Gap of a valence-bond solid of spin 5/2

An infinite chain repeats the sites A, B, of spins 5/2, 5/2. H = Σhᵢ has P(4) + P(5) on AB and 3P(3) + 3P(4) + 3P(5) on BA, where P(J) projects two neighbours on total spin J. Bound the bulk gap Δ.

All bounds are rounded outwards (lower ones down, upper ones up). The percentage width comes from the printed bounds, as does the factor after “at least”, which is rounded down.

The ground state Ω has n = 2, 3 spin-½ singlets on AB, BA, which caps J at 3, 2, and is unique by the AKLT argument. With x = Sᵢ·Sᵢ₊₁:
AB: J = 0, 1, 2, 3, 4, 5 has x = −35/4, −31/4, −23/4, −11/4, 5/4, 25/4, so h = −(4x + 35)(4x + 31)(4x + 23)(4x + 11)(8x − 55)/29030400
BA: J = 0, 1, 2, 3, 4, 5 has x = −35/4, −31/4, −23/4, −11/4, 5/4, 25/4, so h = (4x + 35)(4x + 31)(4x + 23)(48x² − 408x + 755)/4300800

Upper bounds. The single mode ΣuᵢSᵢᶻΩ is orthogonal to Ω. Sᵢᶻ raises a bond's total spin J by at most 1, so the bond costs K|uᵢ − uᵢ₊₁|², with K the product of the top J's probability, the mean squared matrix element and the first penalty. Correlations are ⟨SᵢᶻSⱼᶻ⟩ = (Sᵢ+1)(Sⱼ+1)/3 times −n/(n+2) for each bond between.
bond | J: probability | squared element | K | −n/(n+2)
AB | 0: 1/8, 1: 63/200, 2: 7/20, 3: 21/100 | 3 → 4: 20/21 | 1/5 | −1/2
BA | 0: 2/9, 1: 7/15, 2: 14/45 | 2 → 3: 27/20 | 63/50 | −3/5
For uᵢ = (−1)ⁱ a cell has energy 146/25 and squared norm 77/3, so Δ ≤ 438/1925. Optimizing a plane wave that alters Ω's matrix-product tensors on 1, 2, 3 sites (17, 98, 486 parameters, 1 s) gives Δ ≤ 0.132, 0.0955, 0.0915 at a phase per cell of 0. On 2 sites, waves with Sᶻ = 0, 1, 2 give 0.0955, 0.0955, 0.241.

On three sites the penalized spins of the two bonds overlap by 6j symbols. The lowest sectors of h₁ + h₂ with several states in which both bonds can be penalized:
sites | total spin | bond spins | overlaps | least nonzero level
ABA | 3/2 | 4 × 3,4 | [[√21/14,1/14]] | (E − 3)(98E² − 392E + 261) = 0, E = (28 − √262)/14
ABA | 5/2 | 4,5 × 3,4,5 | [[19√7/84,1/4,√11/84], [5√77/252,√11/84,1/252]] | (E − 3)(9604E⁴ − 76832E³ + 198205E² − 178164E + 47223) = 0, E = 0.4639
ABA | 7/2 | 4,5 × 3,4,5 | [[√77/14,1/2,1/7], [√77/21,1/7,1/42]] | (E − 3)(19208E⁴ − 153664E³ + 373086E² − 263032E + 27225) = 0, E = 0.1243
ABA | 9/2 | 4,5 × 3,4,5 | [[√35/28,19/28,√91/28], [√65/12,√91/28,1/12]] | (E − 3)(E − 4)(196E² − 784E + 473) = 0, E = (28 − √311)/14
ABA | 11/2 | 4,5 × 3,4,5 | [[−√13/6,1/2,√14/6], [√182/18,√14/6,2/9]] | 3
ABA | 13/2 | 4,5 × 4,5 | [[−1/2,√3/2], [√3/2,1/2]] | 4
BAB has the same least levels as ABA.
Over all sectors, listed or not, the nonzero levels are at least 0.1243 on ABA and BAB. As H² ≥ Σ(hᵢ + hᵢ₊₁)² − Σhᵢ², and h² is at most its largest weight times h, H² ≥ γH holds with γ, set by BA, equal to 0.1243 + 0.1243 − 3, which is not positive.

Lower bounds. Let εₘ be the least nonzero level of m consecutive terms with open ends. Terms more than 1 apart commute, so their products are ≥ 0, and ‖h‖ ≤ 3. Squaring the block and adding its translates, as Knabe did, then gives Δ ≥ (mεₘ − 3)/(m − 1), which no length below makes positive. More flexibly, a semidefinite program makes Σᵢⱼhᵢhⱼ/(m − |i − j|) − γΣhᵢ/m + Y⊗1 − 1⊗Y ≥ 0 on the block, where Y acts on the excited states of m − 1 terms, within each total spin. Over all translates Y cancels and only distant products are missing, so H² ≥ γH and Δ ≥ γ.
m | largest matrix | εₘ ≥ | its total spin and sites | unknowns in Y | γ | seconds
2 | 6 | 0.1243 | 7/2, ABA | 5 | fails (≈ −1.3) | 0.05
3 | 24 | 0.1057 | 1, BABA | 114 | fails (≈ −0.12) | 0.2
4 | 120 | 0.1094 | 7/2, ABABA | 2704 | 0.0679 | 9.8

What mattered at m = 4. Each version of that inequality is limited by a worst block state (uncertified), whose products at distance 0, 1, … add up to about the best γ, in units of its energy. With Y = 0 it has 18, 32, 32, 18% of its energy on successive terms (averaged over degenerate states), whereas Y forces equal shares, on average over where the block starts.
version | % of its energy in the leading parts of h | products by distance | γ
Y = 0 | AB(4): 62, BA(3): 23, AB(5): 9, BA(4): 6, the rest: <1 | 1.576, −2.104, 0.274, 0.007 | none
no products beyond distance 1 | AB(4): 55, BA(3): 21, AB(5): 15, BA(4): 8, the rest: 1 | 1.594, −2.062 | none
full | AB(4): 67, BA(3): 20, AB(5): 9, BA(4): 4, the rest: <1 | 1.4804, −1.6910, 0.2712, 0.0073 | 0.0679

So 0.0679 ≤ Δ ≤ 0.0915, a width of 26% of the upper bound. The bound from the best explicit u above is too high by a factor of at least 2.4.